Ground-state bootstrap of a loop of four Josephson junctions

Superconducting islands 1, 2 and 3 and the ground, 0, are joined by the junctions 1–0 (area 0.5), 1–2, 2–3 and 3–0. A junction of the default area, 1, has capacitance C and Josephson energy 15, in units of e²/2C. A further capacitance C joins each of 1–0, 2–0 and 3–0. H = 4nᵀc⁻¹n + V, where c is the capacitance matrix in units of C, nⱼ = −i ∂/∂φⱼ counts Cooper pairs, with no cut-off, and
  V = −7.5 cos φ₁ − 15 cos φ₃ − 15 cos(φ₁ − φ₂) − 15 cos(φ₂ − φ₃).
Bound the ground energy E₀ on both sides.

Bounds, including derived ones, are rounded outwards (lower ones down, upper ones up). Gaps and growth factors come from the printed numbers.

Here c = [2.5, −1, 0; −1, 3, −1; 0, −1, 3], so the charging energy is (32n₁² + 24n₁n₂ + 8n₁n₃ + 30n₂² + 20n₂n₃ + 26n₃²)/17. The ground state is invariant under (φ₁, φ₂, φ₃) → (−φ₁, −φ₂, −φ₃). For an angle θ, write i[H, θ] = 2κm with [θ, m] = i, and V′ = i[m, V]. The stationarity of m sin tθ is the recursion 2κt⟨m cos tθ m⟩ = ⟨V′ sin tθ⟩ − ½κt³⟨cos tθ⟩. For instance, at t = 1:
  θ = φ₁: κ = 32/17, m = n₁ + 0.375n₂ + 0.125n₃, V′ = 7.5 sin φ₁ + 1.875 sin φ₃ + 9.375 sin(φ₁ − φ₂) + 3.75 sin(φ₂ − φ₃)
    ⟨m cos θ m⟩ = (1020 − 256⟨cos φ₁⟩ + 1275⟨cos φ₂⟩ − 1020⟨cos 2φ₁⟩ − 255⟨cos(φ₁ + φ₃)⟩ + 255⟨cos(φ₁ − φ₃)⟩ − 1275⟨cos(2φ₁ − φ₂)⟩ − 510⟨cos(φ₁ + φ₂ − φ₃)⟩ + 510⟨cos(φ₁ − φ₂ + φ₃)⟩)/1024
  θ = φ₁ − φ₂: κ = 38/17, m = (10n₁ − 9n₂ − 3n₃)/19, V′ = (75 sin φ₁ − 45 sin φ₃ + 285 sin(φ₁ − φ₂) − 90 sin(φ₂ − φ₃))/19
    ⟨m cos θ m⟩ = (4845 + 1275⟨cos φ₂⟩ + 1530⟨cos(φ₁ − φ₃)⟩ − 722⟨cos(φ₁ − φ₂)⟩ − 1275⟨cos(2φ₁ − φ₂)⟩ + 765⟨cos(φ₁ − φ₂ + φ₃)⟩ − 765⟨cos(φ₁ − φ₂ − φ₃)⟩ − 4845⟨cos(2φ₁ − 2φ₂)⟩ − 1530⟨cos(φ₁ − 2φ₂ + φ₃)⟩)/2888

For a real periodic F, H is the local energy ε = (H exp F)/exp F plus a positive form in the operators ∂ⱼ − ∂ⱼF. Take
  F = 1.2 cos φ₁ + 1.7 cos φ₃ + 1.3 cos(φ₁ − φ₂) + 1.4 cos(φ₂ − φ₃)
  ∂₁F = −1.2 sin φ₁ − 1.3 sin(φ₁ − φ₂)
  ∂₂F = 1.3 sin(φ₁ − φ₂) − 1.4 sin(φ₂ − φ₃)
  ∂₃F = −1.7 sin φ₃ + 1.4 sin(φ₂ − φ₃)
  ε = (−12800 − 8910 cos φ₁ − 6928 cos φ₂ − 21080 cos φ₃ + 2304 cos 2φ₁ + 816 cos(φ₁ + φ₃) − 3000 cos(φ₁ − φ₃) − 20560 cos(φ₁ − φ₂) − 20460 cos(φ₂ − φ₃) + 3757 cos 2φ₃ + 3120 cos(2φ₁ − φ₂) + 1344 cos(φ₁ + φ₂ − φ₃) − 2670 cos(φ₁ − φ₂ + φ₃) + 1326 cos(φ₁ − φ₂ − φ₃) + 3808 cos(φ₂ − 2φ₃) + 3211 cos(2φ₁ − 2φ₂) + 2184 cos(φ₁ − 2φ₂ + φ₃) + 3528 cos(2φ₂ − 2φ₃))/1700
A sum of squares proves ε ≥ −42.2, so E₀ ≥ −42.2. With more harmonics,
  F = 1.1 cos φ₁ + 0.29 cos φ₂ + 2.03 cos φ₃ + 1.37 cos(φ₁ − φ₂) + 1.58 cos(φ₂ − φ₃) − 0.11 cos(φ₂ − 2φ₃)
  ε = (−1553582 − 994514 cos φ₁ − 727584 cos φ₂ − 2023464 cos φ₃ + 193600 cos 2φ₁ + 38280 cos(φ₁ + φ₂) + 89320 cos(φ₁ + φ₃) − 349072 cos(φ₁ − φ₃) − 2067680 cos(φ₁ − φ₂) + 12615 cos 2φ₂ + 58870 cos(φ₂ + φ₃) − 1946284 cos(φ₂ − φ₃) + 538907 cos 2φ₃ + 301400 cos(2φ₁ − φ₂) + 139040 cos(φ₁ + φ₂ − φ₃) + 9042 cos(φ₁ − 2φ₃) − 305906 cos(φ₁ − φ₂ + φ₃) + 166866 cos(φ₁ − φ₂ − φ₃) + 71514 cos(φ₁ − 2φ₂) + 91640 cos(2φ₂ − φ₃) + 409784 cos(φ₂ − 2φ₃) + 356611 cos(2φ₁ − 2φ₂) − 4840 cos(φ₁ + φ₂ − 2φ₃) + 4840 cos(φ₁ − φ₂ + 2φ₃) + 259752 cos(φ₁ − 2φ₂ + φ₃) + 446162 cos(2φ₂ − 2φ₃) − 93786 cos(φ₂ − 3φ₃) − 9042 cos(φ₁ − 2φ₂ + 2φ₃) − 90376 cos(2φ₂ − 3φ₃) + 5687 cos(2φ₂ − 4φ₃))/170000
Now ε ≥ −41.36, so E₀ ≥ −41.36.

At level L, an operator O combines products of up to L of V's exponentials, and of up to L − 1 with one nⱼ. Every state has ⟨O†O⟩ ≥ 0, and the ground state is stationary and has ⟨O†[H, O]⟩ ≥ 0 too. The least and greatest ⟨H⟩ that they allow bound E₀, by exactly checked semidefinite duals. The gap is from the lower bound to the best trial energy, relative to the zero-point energy, E₀ − min V ≈ 11.8.

L | operators | lower, from ⟨O†O⟩ alone | lower | upper | gap | seconds
1 | 12 | −41.35 | −41.27 | none | 0.049 | 0.1
2 | 62 | −40.703 | −40.6941 | −38.96 | 1.6×10⁻⁴ | 6

Trial states give E₀ ≤ −38.53 (a product state) and E₀ ≤ −40.6922 (all |nⱼ| ≤ 9). With constraints left out at level 2:

restriction | lower | distance from the best trial energy grows by
no exponential multiplies an nⱼ | −40.760 | ×36
no product of two exponentials | −40.715 | ×12
no new operator uses φ₁ − φ₂ | −40.7002 | ×4.2
no new operator uses φ₂ − φ₃ | −40.7001 | ×4.2
no new operator uses φ₃ | −40.7000 | ×4.1

The constraints bound other means too. The last two columns are uncertified.

mean of | certified at level 2, with ⟨H⟩ ≤ the trial energy | an optimum of ⟨O†O⟩ ≥ 0 at level 1 | product state
cos φ₁ | [0.86545, 0.86574] | 0.87 | 0.89
cos(φ₁ − φ₂) | [0.87784, 0.87807] | 0.88 | 0.81
cos(φ₂ − φ₃) | [0.88225, 0.88246] | 0.88 | 0.84
cos φ₃ | [0.90053, 0.90070] | 0.90 | 0.92
n₁² | [1.2219, 1.2241] | 1.10 | 1.12
n₁n₂ | [−0.6699, −0.6682] | −0.59 | 0 within 10⁻⁴
n₃² | [1.5728, 1.5744] | 1.38 | 1.47

O = −0.9 sin φ₁ − sin φ₃ + 0.2 sin(φ₁ − φ₂) − 0.6 sin(φ₂ − φ₃) has zero mean, ⟨O[H, O]⟩ ≤ 2.882 and ⟨O²⟩ ≥ 0.497, so E₁ − E₀ ≤ 5.799 (diagonalization gives 5.630). With a flux phase of π on junction 2–3 instead, level 2 and a trial state put E₀ in [−29.607, −29.588], higher by at least 11.0. The harmonic approximation min V + ½Σω, with min V ≈ −52.5 and ω ≈ 6.00, 8.75, 9.60, gives −40.325, which is provably too high.